Bounds from concavity in the extended Hubbard model on a chain with four-rings and four sites per cell at n = 5/8

Spin-½ electrons move on an infinite one-dimensional lattice with sites A, B, C and D in each cell. Each cell's bonds, with the far end's cell offset in brackets, are of five types:
  α: A–B
  β: A–C, A–D
  γ: A–A(1)
  δ: B–B(1)
  ζ: C–D(1)
Coordination numbers are 5 for A, 3 for B, and 2 for C and D.

  H = Σ_bonds [−t T_ij + V n_i n_j] + Σ_sites U d_i,

with T_ij = Σ_σ (c†_iσ c_jσ + h.c.), n_i = n_i↑ + n_i↓ and d_i = n_i↑ n_i↓. Here t = 1, V = 0.5 and U = 5. There are n = 5/8 electrons per site, or 5/2 per cell, and e is the ground-state energy per site. What do energy bounds at other values of V prove about w = ⟨∂H/∂V⟩ per site, in any ground state at V = 0.5?

Bounds on e and w are rounded outwards (lower ones down, upper ones up). Gaps come from the printed numbers.

Here w = 0.25⟨n_i n_j on α bonds⟩ + 0.5⟨n_i n_j on β bonds⟩ + 0.25⟨n_i n_j on γ bonds⟩ + 0.25⟨n_i n_j on δ bonds⟩ + 0.25⟨n_i n_j on ζ bonds⟩, averaged over equivalent terms. The ground state at V = 0.5 is a trial state at any other V, so e(V) ≤ e(0.5) + (V − 0.5)w. A lower bound at a larger V therefore limits w from below, and one at a smaller V from above.

Lower bounds come from Anderson's argument. In a symmetry-averaged state equivalent terms have equal means, so one cell of H − μ Σ n_i has the same mean as any cluster operator h with the same total coefficient for each type of term. That mean is at least the lowest level of h over all particle numbers, or the sum of these if several clusters share h. The equivalent sites are C ~ D. The coefficients are optimized on the sites A0 C0 A1 D1 (I) and B0 A1 B1 B2 (II), and then on B0 A1 B1 C1 A2 B2 D2 B3, there with T_ij and S_i·S_j allowed on further pairs (S_i the spin at i), in 6 s a point. Sites are named by position, so B1 is site B of cell 1. Upper bounds are from matrix-product states of bond dimension up to 56. The gap between the two is given relative to the energy that the upper bound gains over uncorrelated sites, filled at random so as to minimize just the on-site terms.

At V = 0.5, with sites numbered from 1 as listed, the coefficients on four sites, at μ = 1.56, round to
  h on I = −2(T_12 + T_34)/2 − T_13 − T_24 + 3.83(d_1 + d_3)/2 + 10(d_2 + d_4)/2 + (n_1 n_2 + n_3 n_4)/2 + 0.5 n_1 n_3 + 0.5 n_2 n_4 − 1.5(n_1 + n_3)/2 − 3.12(n_2 + n_4)/2.
  h on II = −T_23 − (T_13 + T_34)/2 + 1.17 d_2 + 0.55(d_1 + d_4)/2 + 4.45 d_3 + 0.5 n_2 n_3 + 0.5(n_1 n_3 + n_3 n_4)/2 − 0.06 n_2 − 0.46(n_1 + n_4)/2 − 1.1 n_3.
With 0, 1, 2, … electrons the lowest levels are about 0.00, −3.23, −5.557, −5.554, −5.15, −2.78, 0.27, 5.77, 12.59 on I; 0.00, −1.93, −2.611, −2.608, −2.47, −2.17, −1.61, 1.21, 6.93 on II. The proved minima give e ≥ [−5.5569 − 2.6111 + 1.56 × 2.5]/4 = −1.067.

At V = 1, the coefficients on four sites, at μ = 2.4, round to
  h on I = −2(T_12 + T_34)/2 − T_13 − T_24 + 3.88(d_1 + d_3)/2 + 10(d_2 + d_4)/2 + 2(n_1 n_2 + n_3 n_4)/2 + n_1 n_3 + n_2 n_4 − 2.17(n_1 + n_3)/2 − 4.8(n_2 + n_4)/2.
  h on II = −T_23 − (T_13 + T_34)/2 + 1.12 d_2 + 0.52(d_1 + d_4)/2 + 4.48 d_3 + n_2 n_3 + (n_1 n_3 + n_3 n_4)/2 − 0.23 n_2 − 0.84(n_1 + n_4)/2 − 1.56 n_3.
The levels are about 0.00, −3.94, −6.560, −6.557, −5.67, −2.66, 1.29, 7.89, 15.94 on I; 0.00, −2.31, −2.985, −2.986, −2.89, −2.64, −2.03, 1.63, 8.86 on II. The proved minima give e ≥ [−6.5601 − 2.9858 + 2.4 × 2.5]/4 ≥ −0.887.

The table's other lower bounds, including all those on 8 sites, come from separate certificates that are not shown. Unless stated otherwise, what follows uses the better lower bound in each row.
V | lower bound, 4 sites | lower bound, 8 sites | upper bound | uncorrelated sites | gap
0 | −1.273 | −1.122 | – | – | –
0.125 | −1.218 | −1.066 | – | – | –
0.25 | −1.166 | −1.012 | −0.819 | 0.146 | 20%
0.375 | −1.115 | −0.960 | – | – | –
0.5 | −1.067 | −0.910 | −0.710 | 0.293 | 20%
0.75 | −0.974 | −0.814 | – | – | –
1 | −0.887 | −0.724 | −0.513 | 0.586 | 19%
1.5 | −0.726 | −0.557 | – | – | –
2 | −0.582 | −0.406 | – | – | –

The chords from V = 0.5 are:
  to 0: w ≤ (−0.710 + 1.122)/0.5 ≤ 0.824
  to 0.125: w ≤ (−0.710 + 1.066)/0.375 ≤ 0.950
  to 0.25: w ≤ (−0.710 + 1.012)/0.25 ≤ 1.208
  to 0.375: w ≤ (−0.710 + 0.960)/0.125 ≤ 2.000
  to 0.75: w ≥ (−0.814 + 0.710)/0.25 ≥ −0.416
  to 1: w ≥ (−0.724 + 0.710)/0.5 ≥ −0.028
  to 1.5: w ≥ (−0.557 + 0.710) ≥ 0.153
  to 2: w ≥ (−0.406 + 0.710)/1.5 ≥ 0.202
So 0.202 ≤ w ≤ 0.824, from V = 2 and 0. The trial state has 0.422 (uncertified). With four sites the range is 0.085 to 1.126. The short chord to 0.75 is not the best, and over so small a step the gap 0.2 amounts to 0.80 in w.

At V = 0.25 the best chords go to 2 and 0: w ≥ (−0.406 + 0.819)/1.75 ≥ 0.236 and w ≤ (−0.819 + 1.122)/0.25 ≤ 1.212, against 0.454 in the trial state.
At V = 1 the best chords go to 2 and 0: w ≥ (−0.406 + 0.513) ≥ 0.107 and w ≤ (−0.513 + 1.122) ≤ 0.609, against 0.370 in the trial state.
These two ranges overlap, so they do not prove that w changes at all. Concavity also fills in the table: e(0.625) is at least the average of −0.910 and −0.814, so at least −0.862, and at most −0.710 + 0.125 × (0.824) ≤ −0.607.